The spin of five strongly repelling electrons on a seven-site cluster with 10 bonds

The seven sites have one orbital each, and the 10 bonds are 1–2–3–4–5, 1–4, 2–4, 2–5, 2–6, 3–7 and 4–6. The Hamiltonian is H = −Σ tᵢⱼhᵢⱼ + U Σ nᵢ↑nᵢ↓, where hᵢⱼ = Σσ (c†ᵢσ cⱼσ + h.c.) hops along a bond. The hopping tᵢⱼ is 1.5 on 2–4, and 1 on the other bonds.

This finite Hubbard model holds five electrons, and E(S) is its lowest energy with total spin S. Which spin does the ground state have at large U, and from which U on can that be proved?

Each U that suffices for the proof is rounded up, as are bounds marked ≤. Ratios come from the printed numbers.

The one-electron levels are −3.70294, −0.87521, 0 (twice), 0.81978, 1.50000 and 2.25837. The fully polarized state fills the lowest five, for an energy of −3.7584 at any U. Let T be the hopping, P project on states with no doubly occupied site, and Q = 1 − P. At U = ∞ only PTP is left.

S | multiplets in P | in Q | lowest of T | lowest of PTP
1/2 | 105 | 385 | −9.1563 | −4.70768
3/2 | 84 | 140 | −8.2811 | −4.68711
5/2 | 21 | 0 | −3.7584 | −3.75837

The doublet wins at U = ∞, and since that state feels no repulsion, its energy E* ≈ −4.70768 is an upper bound at every U. For another spin, let γ be the height of PTP above E*, and κ the depth of T below E*, so that Q(H − E*)Q ≥ U − κ. With B = QTP, the Schur complement shows that this spin lies above E* once U > κ + ‖B(PTP − E*)⁻¹B†‖, and more crudely once U > κ + ‖B‖²/γ. For S = 3/2 the crude value is about 3.5734 + 20.63/0.02057. Keeping all of QHQ gives the exact U at which the spin passes E*. Each value is rounded up and verified (0.05 s in all), and covers every larger U. S = 5/2 has no states in Q, and stays above E*.

S | κ | γ | ‖B‖² | U that suffices: crude | with the resolvent | with all of QHQ
3/2 | 3.5734 | 0.02057 | 20.63 | 1007 | 799 | 793

So the ground state is a doublet for every U ≥ 793. The crude test asks for 1.27 times that, and the resolvent for 1.01 times. The doublet's own energy is lower at finite U, and an upper bound found at one U holds for all smaller U. Using it in place of E* extends the proof a step at a time.

from U | E(1/2) ≤ | first other spin to reach it | proved down to U
793 | −4.7269 | 3/2 | 409
409 | −4.7448 | 3/2 | 282
282 | −4.7614 | 3/2 | 219
219 | −4.7768 | 3/2 | 181
181 | −4.7911 | 3/2 | 156
156 | −4.8044 | 3/2 | 138
138 | −4.8168 | 3/2 | 125
125 | −4.8280 | 3/2 | 115

Together these prove S = 1/2 for all U ≥ 115, where we stop. Uncertified values of E(S) − E*, for the spins that depend on U, are:

U | S = 1/2 | S = 3/2
10 | −1.239 | −1.281
20 | −0.689 | −0.720
50 | −0.294 | −0.295
100 | −0.150 | −0.140
200 | −0.076 | −0.060
500 | −0.030 | −0.012
1000 | −0.015 | 0.004

Other electron numbers N < 7 go the same way. Near ties at U = ∞ are left undecided.

N | E* | other S | κ | γ | ‖B‖² | U with the resolvent | with all of QHQ
2 | −5.4488 (S = 0) | 1 | −0.8707 | 0.8707 | 0.00 | 0 | 0
3 | −5.9537 (S = 1/2) | 3/2 | −1.3756 | 1.3756 | 0.00 | 0 | 0
4 | −5.5188 (S = 0) | 1 | 2.7623 | 0.0271 | 20.01 | 520 | 513
4 | the same | 2 | −0.9407 | 0.9407 | 0.00 | 0 | 0
6 | −3.139 (S = 1 or 2, within 0.01) | – | – | – | – | – | –